The least kinetic energy at given moments

(a) A state of a particle in two dimensions has ⟨1/r⟩ = 52/19, ⟨r⟩ = 13/19, ⟨r²⟩ = 51/76, ⟨r³⟩ = 129/152 and ⟨r⁴⟩ = 795/608. Bound the least possible value T of ‖∇ψ‖² for such a state, with ‖ψ‖ = 1.
(b) As in (a), with ⟨1/r⟩ = 116/59, ⟨r⟩ = 49/59, ⟨r²⟩ = 219/236, ⟨r³⟩ = 609/472 and ⟨r⁴⟩ = 4035/1888.

Bounds are rounded outwards (lower ones down, upper ones up). Gaps and percentages come from the rounded numbers as printed.

(a) Every real W(r) gives T ≥ ⟨div W − W²⟩, where div W = W′ + W/r. For W = ΣaᵢWᵢ that is a·b − a·Ma, with bᵢ = ⟨div Wᵢ⟩ and Mᵢⱼ = ⟨WᵢWⱼ⟩, and it is largest at Ma = b/2.

Take W₁ = 1:
  b₁ = ⟨1/r⟩ = 52/19
  M₁₁ = 1
The best field is W = 26/19, so T ≥ ((26/19)·(52/19))/2 = 676/361 > 1.872576.

Add W₂ = r:
  b₂ = 2
  M₁₂ = ⟨r⟩ = 13/19
  M₂₂ = ⟨r²⟩ = 51/76
The best field is W = 92r/293 + 338/293, so T ≥ ((338/293)·(52/19) + (92/293)·2)/2 = 10536/5567 > 1.892581.

Add W₃ = r²:
  b₃ = ⟨3r⟩ = 39/19
  M₁₃ = ⟨r²⟩ = 51/76
  M₂₃ = ⟨r³⟩ = 129/152
  M₃₃ = ⟨r⁴⟩ = 795/608
The best field is W = −848r²/6497 + 3668r/6497 + 6950/6497, so T ≥ ((6950/6497)·(52/19) + (3668/6497)·2 − (848/6497)·(39/19))/2 > 1.894445.

The given moments are those of ψ = (1 + r)φ with φ = e^(−2r), as follows from ⟨rⁿ⁺¹⟩/⟨rⁿ⟩ = (n + 2)/4 under φ². In those averages
  norm = ⟨r² + 2r + 1⟩ = 3/8 + 1 + 1 = 19/8
  kinetic = ⟨4r² + 4r + 1⟩ = 3/2 + 2 + 1 = 9/2
so T ≤ (9/2)/(19/8) = 36/19 < 1.894737.

So 1.894445 ≤ T ≤ 1.894737, a gap of 0.015% of the upper bound. The successive lower bounds 1.872576, 1.892581 and 1.894445 reach 98.8%, 99.89% and 99.985% of it.

(b) Take W₁ = 1:
  b₁ = ⟨1/r⟩ = 116/59
  M₁₁ = 1
The best field is W = 58/59, so T ≥ ((58/59)·(116/59))/2 = 3364/3481 > 0.9663.

Add W₂ = r:
  b₂ = 2
  M₁₂ = ⟨r⟩ = 49/59
  M₂₂ = ⟨r²⟩ = 219/236
The best field is W = 2556r/3317 + 1138/3317, so T ≥ ((1138/3317)·(116/59) + (2556/3317)·2)/2 > 1.1078.

Add W₃ = r²:
  b₃ = ⟨3r⟩ = 147/59
  M₁₃ = ⟨r²⟩ = 219/236
  M₂₃ = ⟨r³⟩ = 609/472
  M₃₃ = ⟨r⁴⟩ = 4035/1888
The best field is W = −139536r²/298217 + 534132r/298217 − 20954/298217, so T ≥ (−(20954/298217)·(116/59) + (534132/298217)·2 − (139536/298217)·(147/59))/2 > 1.1391.

The given moments are those of ψ = (1 + 3r)φ with φ = e^(−2r), as follows from ⟨rⁿ⁺¹⟩/⟨rⁿ⟩ = (n + 2)/4 under φ². In those averages
  norm = ⟨9r² + 6r + 1⟩ = 27/8 + 3 + 1 = 59/8
  kinetic = ⟨36r² − 12r + 1⟩ = 27/2 − 6 + 1 = 17/2
so T ≤ (17/2)/(59/8) = 68/59 < 1.1526.

So 1.1391 ≤ T ≤ 1.1526, a gap of 1.2% of the upper bound. The successive lower bounds 0.9663, 1.1078 and 1.1391 reach 84%, 96.1% and 98.8% of it.